Stability against breakup of ⁹Be K⁻ K⁻ π⁻

Four point charges move in continuous three-dimensional space, with H = Σ pᵢ²/2mᵢ + Σᵢ<ⱼ qᵢqⱼ/rᵢⱼ and ħ = 1. Particles 1 to 4 are ⁹Be, K⁻, K⁻, π⁻, with charges +4, −1, −1, −1 and masses 79.43, 4.672, 4.672, 1.321 in muon masses, so that energies are in muonic hartree. Only Coulomb forces act, and nothing decays. E is the bottom of the spectrum, at zero total momentum, with identical particles symmetric in space. Labels such as 12 name groups of particles. Is there a bound state, and by how much?

All bounds are rounded outwards (lower ones down, upper ones up). Percentages come from the printed numbers and, except the first trial function's, are rounded down.

By the HVZ theorem the continuum starts at the lowest breakup into two fragments. A trial energy proves binding only against lower bounds on those. A fragment with no attraction counts as 0, and a pair with attraction −g/r and ν = 1/mᵢ + 1/mⱼ has −g²/(2ν). Triples are bounded below by a verified local energy (Barta) or by their pairs. Upper bounds come from Gaussians or from their own breakups. Rounded outwards:
12 (⁹Be K⁻), 13: g = 4, ν = 1/79.43 + 1/4.672, energy [−35.300, −35.299]
14 (⁹Be π⁻): g = 4, ν = 1/79.43 + 1/1.321, energy [−10.396, −10.395]
123 (⁹Be K⁻ K⁻): [−60.303, −60.185], at least 70% below its pair 12
124 (⁹Be K⁻ π⁻), 134: [−41.500, −41.422], at least 17% below its pair 12

The breakups, up to symmetry, are:
fragments | their charges | energy
123 + 4 | +2, −1 | [−60.303, −60.185]
124 + 3 | +2, −1 | [−41.500, −41.422]
12 + 34 | +3, −2 | [−35.300, −35.299]
14 + 23 | +3, −2 | [−10.396, −10.395]
234 + 1 | −3, +4 | 0
The lowest is 123 + 4. If the lowest breakup has oppositely charged fragments, their 1/r tail binds them. Here every breakup is of that type. So the system is bound whatever a trial function gives.

A first trial function is exp(−Σ aᵢⱼrᵢⱼ²), with a₁₂ = a₁₃ = 73, a₁₄ = 2.1 and the rest zero. Its kinetic energy is (3/2)Σaν ≈ (3/2)(2 × 73 × 0.2266 + 2.1 × 0.7696) ≈ 52.0. Each ⟨1/r⟩ is √(8/(πΩ)), where Ω is the pair's resistance in a network of conductances aᵢⱼ: Ω₁₂ = Ω₁₃ = 0.01370, Ω₁₄ = 0.4762, Ω₂₃ = 0.02740, Ω₂₄ = Ω₃₄ = 0.4899. The potential energy is −8 × 13.63 − 4 × 2.312 + 9.640 + 2 × 2.280 ≈ −104.1. The total, about −52.1, is 14% short of −60.303.

Sums of such Gaussians, symmetrized and with every aᵢⱼ locally optimized as a random search adds terms, under a growing cap on their widths, give in ball arithmetic the upper bounds U. Margins are relative, and rounded down.
Gaussians | U | margin below −60.303 | below −60.185 (no proof) | seconds
1 | −56.2 | −6.81% | −6.63% | 0.04
3 | −61.8 | 2.48% | 2.68% | 0.2
8 | −62.7 | 3.97% | 4.17% | 0.6
20 | −63.006 | 4.48% | 4.68% | 2.1
60 | −63.045 | 4.54% | 4.75% | 5.8
200 | −63.047 | 4.55% | 4.75% | 22

U first passes −60.303 with three Gaussians. The system is bound, by at least 2.74. A separate splitting of H into triples gives E ≥ −63.28, so the binding energy is at most 3.10.

In the last trial state (⟨1/r⟩ is rounded so as to raise the energy, and ⟨r⟩ is uncertified):
pairs | qᵢqⱼ | ⟨1/r⟩ | ⟨r⟩ | ⟨r⟩ of the pair alone
12, 13 | −4 | 16.194 | 0.0946 | 0.0850
14 | −4 | 2.9395 | 0.526 | 0.289
23 | +1 | 9.6972 | 0.140 | –
24, 34 | +1 | 2.7596 | 0.538 | –